Rydberg blockade on a 27-site patch of the kagome lattice, at detuning Δ = 1

27 atoms sit on a triangular grid of spacing 1 (dots are empty):
   1   .   2   .   3   .
 4   5   6   7   8   .   .
   .   9   .  10   .   .
11  12  13  14  15  16  17
   .   .  18   .  19   .
 .   .  20  21  22  23  24
   .  25   .  26   .  27
A radius of 2.3 blockades 118 pairs. No such pair may be doubly excited. In units of half the Rabi frequency, H = −Σ σˣᵢ − Δk on the allowed configurations, where k counts excited atoms and Δ = 1. Bound the lowest energy E₀.

Bounds, including those on Hψ/ψ, ⟨k⟩ and the cliques' levels, are rounded outwards (lower ones down, upper ones up). Widths come from the printed bounds.

Keeping the blockade only inside the cliques {1}, {2,3,8}, {4,5,11,12}, {6,7,9,10,13,14}, {15,16,17}, {18,20,21,25,26}, {19,22,23,24,27} enlarges the space, which can only lower the energy. Each clique is then a superatom whose drive grows as √size, with lowest level −(1 + √(1 + 4×6))/2 = −3, −(1 + √(1 + 4×5))/2 > −2.792, −(1 + √(1 + 4×4))/2 > −2.562, −(1 + √(1 + 4×3))/2 > −2.303 and −(1 + √(1 + 4×1))/2 > −1.619, so E₀ ≥ −3 − 2×2.792 − 2.562 − 2×2.303 − 1.619 = −17.371.

Off-diagonal elements are ≤ 0, so E₀ ≥ min Hψ/ψ for any ψ > 0 (Barta). The N(k) configurations with k excitations leave at most F(k) atoms free to be excited. Take ψ = 0.65ᵏ. Then Hψ/ψ (last column) is lowest for an excited set that leaves the most free:
k | N | such a set | its free atoms | F | −k/0.65 − k − 0.65F ≥
0 | 1 | {} | {1…27} | 27 | −17.55
1 | 27 | {3} | {1,4,5,6,9,11…27} | 22 | −16.84
2 | 233 | {1,11} | {3,7,8,10,14…27} | 18 | −16.78
3 | 796 | {1,3,11} | {14…27} | 14 | −16.72
4 | 1110 | {1,3,11,25} | {14,15,16,17,19,22,23,24,27} | 9 | −16.01
5 | 569 | {1,3,11,17,27} | {14,18,20,21,25} | 5 | −15.95
6 | 92 | {1,3,11,14,17,25} | {27} | 1 | −15.89
7 | 1 | {1,3,11,14,17,25,27} | {} | 0 | −17.77
So this ψ gives E₀ ≥ −17.77. From above, ψ = 0.6ᵏ weights the rows by N×0.36ᵏ ≈ 1, 9.72, 30.2, 37.1, 18.6, 3.44, 0.200, 0.000784. The unrounded weights give ⟨k⟩ ≥ 2.735, so E₀ ≤ −(1 + 2/0.6)⟨k⟩ ≤ −11.85.

Now let ψ be any function of k. Barta gives E₀ ≥ −16.26 if every ratio r(k) = ψ(k+1)/ψ(k) has F(k)r(k) ≤ 16.26 − k − k/r(k−1). Rounding each down:
  r(0) = 16.26/27 → 0.6022
  r(1) = (16.26 − 1 − 1/0.6022)/22 → 0.6181
  r(2) = (16.26 − 2 − 2/0.6181)/18 → 0.6124
  r(3) = (16.26 − 3 − 3/0.6124)/14 → 0.5972
  r(4) = (16.26 − 4 − 4/0.5972)/9 → 0.618
  r(5) = (16.26 − 5 − 5/0.618)/5 → 0.6338
  r(6) = (16.26 − 6 − 6/0.6338)/1 → 0.7932
and finally 16.26 − 7 − 7/0.7932 ≈ 0.43 ≥ 0. This is a tridiagonal eigenproblem with squared off-diagonals (k+1)F(k) = 27, 44, 54, 56, 45, 30, 7. Rayleigh's upper bound replaces F(k) by its mean (k+1)N(k+1)/N(k), giving 27, 2²×233/27 ≈ 34.5, 3²×796/233 ≈ 30.7, 4²×1110/796 ≈ 22.3, 5²×569/1110 ≈ 12.8, 6²×92/569 ≈ 5.82, 7²×1/92 ≈ 0.533.

Or each excited atom brings its own factor:
atoms | neighbours | factor | true occupation ≈
3, 25 | 3: {2,7,8,10} | 0.86 | 0.37
1, 27 | 1: {2,4,5,6,9} | 0.88 | 0.45
11, 17 | 11: {4,5,9,12,13} | 0.88 | 0.39
4, 24 | 4: {1,5,6,9,11,12} | 0.6 | 0.05
2, 26 | 2: {1,3,5…10} | 0.47 | 0.03
8, 20 | 8: {2,3,6,7,10,14,15,16} | 0.47 | 0.07
5, 23 | 5: {1,2,4,6,7,9,11,12,13} | 0.31 | 0.02
12, 16 | 12: {4,5,6,9,11,13,14,18,20} | 0.57 | 0.09
7, 21 | 7: {2,3,5,6,8,9,10,13,14,15} | 0.54 | 0.07
6, 22 | 6: {1,2,4,5,7,8,9,10,12,13,14} | 0.57 | 0.05
9, 19 | 9: {1,2,4,5,6,7,10…14,18} | 0.28 | 0.01
10, 18 | 10: {2,3,6,7,8,9,13,14,15,16,18,19} | 0.4 | 0.04
13, 15 | 13: {5,6,7,9,10,11,12,14,15,18,20,21} | 0.6 | 0.05
14 | 14: {6…10,12,13,15,16,18…22} | 0.62 | 0.08
Of the 2829 configurations, none is worse than the first of these three:
  {1,7,11,16,18,27} excited, none free: −6 − 3/0.88 − 1/0.54 − 1/0.57 − 1/0.4 ≥ −15.516
  {3,6,11,15,20,24} excited, none free: −6 − 1/0.86 − 1/0.57 − 1/0.88 − 2/0.6 − 1/0.47 ≥ −15.515
  {2,4,13,17,22,25} excited, none free: −6 − 1/0.47 − 2/0.6 − 1/0.88 − 1/0.57 − 1/0.86 ≥ −15.515
So E₀ ≥ −15.516, against −17.77 with one factor.

Barta's and Rayleigh's bounds, each optimized separately, with parameters counted after symmetry and widths relative to the 5.8283 that driving provably gains below −7:
  ψ(k), from the two tridiagonal eigenvalues (7 parameters): [−16.2570, −11.9627], 74%
  a factor per excited atom (14 parameters, 0.1 s): [−15.4889, −12.7287], 47%
  × a function of k (20 parameters, 0.1 s): [−14.5149, −12.7491], 30%
  × a factor per free atom (33 parameters, 0.5 s): [−13.2198, −12.8200], 6.9%
  × pair factors at distance 2 in the blockade graph (103 parameters, 7 s): [−13.0479, −12.8236], 3.8%
  eigenvector (all 2829 configurations): [−12.8284, −12.8283]

Elsewhere ψ(k) gives [−5.46, −4.80] at Δ = −4, [−12.82, −9.58] at Δ = 0, [−20.43, −15.44] at Δ = 2 and [−140.36, −140.02] at Δ = 20. For large Δ the ends approach −7Δ − 7/Δ and −7Δ − 0.533/Δ.